A moment hierarchy for spins 3/2 on an elongated square cupola

All 20 sites have spin s = 3/2. H = Σ J Sᵢ·Sⱼ over 36 bonds:
J = 1 on the path 1–2–…–8, the path 9–10–…–16, 1–8, 1–9, 1–17, 2–10, 2–17, 3–11, 3–18, 4–12, 4–18, 5–13, 5–19, 6–14, 6–19, 7–15, 7–20, 8–16, 8–20, 9–16, 17–18, 17–20, 18–19, 19–20
It has 1.1×10¹² states and 8 site symmetries. Enclose its ground-state energy E₀.

Bounds are rounded outwards (lower ones down, upper ones up). Gaps and percentages come from the printed bounds.

Luttinger–Tisza. As a matrix, J + diag(μ) ⪰ 0 for μ = 3.07 on {1…8}, 2.94 on {9…16} and 2.74 on {17,18,19,20}. Then H + ½Σ μSᵢ² is a sum of squares, and E₀ ≥ −½Σ μ s(s+1) = −½(8×3.07×3.75 + 8×2.94×3.75 + 4×2.74×3.75) ≥ −110.700. With s² instead, unentangled states have ⟨H⟩ ≥ −66.420.

Or split H into solvable pieces and their symmetry images, and add up the minima. S(A) sums the spins on the sites A:
  0.5 S₉·S(1,10,16) ≥ −0.5×(3/2)×(9/2 + 1) = −4.125 [8 images]
  S(17,19)·S(18,20) ≥ −3×(3 + 1) = −12
  0.5 S₁·S(8,9) ≥ −0.5×(3/2)×(3 + 1) = −3 [8 images]
  0.5 S(1,2,17)² ≥ 0.5×(1/2)×(3/2) = 0.375; likewise S(3,4,18)², S(5,6,19)² and S(7,8,20)²
Pairs in several pieces get their full J: 2×0.5 = 1 on 1–8, 1–9, 9–10, 9–16 (and pairs equivalent by symmetry). Subtract the squares' s(s+1) terms, 6×3.75 = 22.5. So E₀ ≥ −8×4.125 − 12 − 8×3 + 4×0.375 − 22.5 = −90. Luttinger–Tisza's optimum would make S(17,19)·S(18,20) ≈ −15.0, below its minimum.

From above, couple spins of sizes a and b to c (a ⊗ b → c), step by step. In a coupled state Sᵢ acts as gᵢS(A) (projection theorem), with g = 1 at first. Joining A to B adds the energy K times the product S(A)·S(B), where K = Σ J gᵢgⱼ over the bonds between them:
  Align S(2,8,9) to 9/2: g = 1/3.
  Align S(3,10,12) to 9/2: g = 1/3.
  Align S(4,6,13) to 9/2: g = 1/3.
  Align S(7,14,16) to 9/2: g = 1/3.
  Align S(17,19) to 3: g = 1/2.
  Align S(18,20) to 3: g = 1/2.
  S₁ with S(2,8,9), 3/2 ⊗ 9/2 → 3: product (12 − 3.75 − 24.75)/2 = −8.25, K = 3×1×(1/3) = 1, energy −8.25; g scales by (3.75 − 8.25)/12 = −3/8 and 11/8.
  S(17,19) with S(18,20), 3 ⊗ 3 → 0: product (0 − 12 − 12)/2 = −12, K = 4×1×(1/2)×(1/2) = 1, energy −12.
  S(4,6,13) with S₅, 9/2 ⊗ 3/2 → 3: product (12 − 24.75 − 3.75)/2 = −8.25, K = 3×1×(1/3) = 1, energy −8.25; g scales by (24.75 − 8.25)/12 = 11/8 and −3/8.
  S(7,14,16) with S₁₅, 9/2 ⊗ 3/2 → 3: product (12 − 24.75 − 3.75)/2 = −8.25, K = 3×1×(1/3) = 1, energy −8.25; g scales by (24.75 − 8.25)/12 = 11/8 and −3/8.
  S(3,10,12) with S₁₁, 9/2 ⊗ 3/2 → 3: product (12 − 24.75 − 3.75)/2 = −8.25, K = 3×1×(1/3) = 1, energy −8.25; g scales by (24.75 − 8.25)/12 = 11/8 and −3/8.
  S(3,10,11,12) with S(7,14,15,16), 3 ⊗ 3 → 6: product (42 − 12 − 12)/2 = 9, K = 0, energy 0; g scales by 1/2 and 1/2.
  S(1,2,8,9) with S(4,5,6,13), 3 ⊗ 3 → 6: product (42 − 12 − 12)/2 = 9, K = 0, energy 0; g scales by 1/2 and 1/2.
  S(1,2,4,5,6,8,9,13) with S(3,7,10,11,12,14,15,16), 6 ⊗ 6 → 0: product (0 − 42 − 42)/2 = −42, K = 12×1×(11/48)×(11/48) = 121/192, energy −847/32.
So E₀ ≤ −4×8.25 − 12 − 847/32 = −2287/32, with S = 0.

Matrix-product states of spin 0 keeping 10, 30, 100 and 300 multiplets (54 s) certify E₀ ≤ −74.467, −77.302, −78.323 and −78.472. From below, minimize ⟨H⟩ over moments that obey ⟨O†O⟩ ≥ 0 for O in a growing span of operators, and two commutator conditions that any ground state meets. Quadratics are Sᵢ·Sⱼ, Sᵢ×Sⱼ and the symmetric traceless tensors SᵢᵃSⱼᵇ (also with i = j). Gaps are relative to the best trial energy, −78.472:
  the identity and the 20 spins, which is Luttinger–Tisza with the best μ (30 moments, <0.1 s): E₀ ≥ −110.565, gap 41%
  + quadratics on the 36 bonds (387 moments, 0.2 s): E₀ ≥ −80.661, gap 2.8%
  + quadratics on 94 pairs within distance 2 (1463 moments, 3 s): E₀ ≥ −80.220, gap 2.2%
  + quadratics on all 190 pairs (2390 moments, 19 s): E₀ ≥ −79.913, gap 1.8%
  + ⟨[H, Sᵢ·Sⱼ×Sₖ]⟩ = 0 (2390 moments, 20 s): E₀ ≥ −79.893, gap 1.8%
  + ⟨[O†, [H, O]]⟩ ≥ 0 (2390 moments, 52 s): E₀ ≥ −79.639, gap 1.5%
So −3.9820 ≤ E₀/20 ≤ −3.9236. Entanglement gains at least −66.42 + 78.472 = 12.052, and the enclosure's width, 1.167, is 9.7% of that.

The quadratics gain 30.652 in reaching −79.913. That bound falls to −82.522 (9% of the gain lost) without Sᵢ·Sⱼ, falls to −96.876 (55% of the gain lost) without Sᵢ×Sⱼ and falls to −79.922 (under 1% of the gain lost) without the tensors.

Uncertified mean ⟨Sᵢ·Sⱼ⟩ in the last relaxation (trial state in brackets), for 52 of the 190 pairs:
  distance 1: −1.87 (−1.91) on 4 pairs like 1–2, −2.68 (−2.66) on 4 pairs like 1–8, −2.63 (−2.62) on 8 pairs like 1–9, −1.07 (−0.93) on 8 pairs like 1–17, −2.54 (−2.53) on 4 pairs like 9–10, −2.65 (−2.63) on 4 pairs like 9–16, −2.78 (−2.78) on 4 pairs like 17–18
  distance 2: 1.42 (1.47) on 8 pairs like 1–3
  distance 3: −1.81 (−1.80) on 4 pairs like 1–4
  distance 4: 1.73 (1.74) on 4 pairs like 1–5
The pieces' gap of 15% arises as the trial state's unrounded correlations give 0.5 S₉·S(1,10,16) ≈ −3.89 against −4.125, S(17,19)·S(18,20) ≈ −11.13 against −12, 0.5 S₁·S(8,9) ≈ −2.64 against −3 and 0.5 S(1,2,17)² ≈ 1.8 against 0.375.

With ⟨H⟩ at most the trial energy, quadratics and commutators certify that in any ground state ⟨Sᵢ·Sⱼ⟩, averaged over the 8 pairs like 1–17, is in [−1.49, −0.57], out of [−3.75, 2.25]. Likewise S(S+1) ≤ 7.3, so the total spin is at most 2.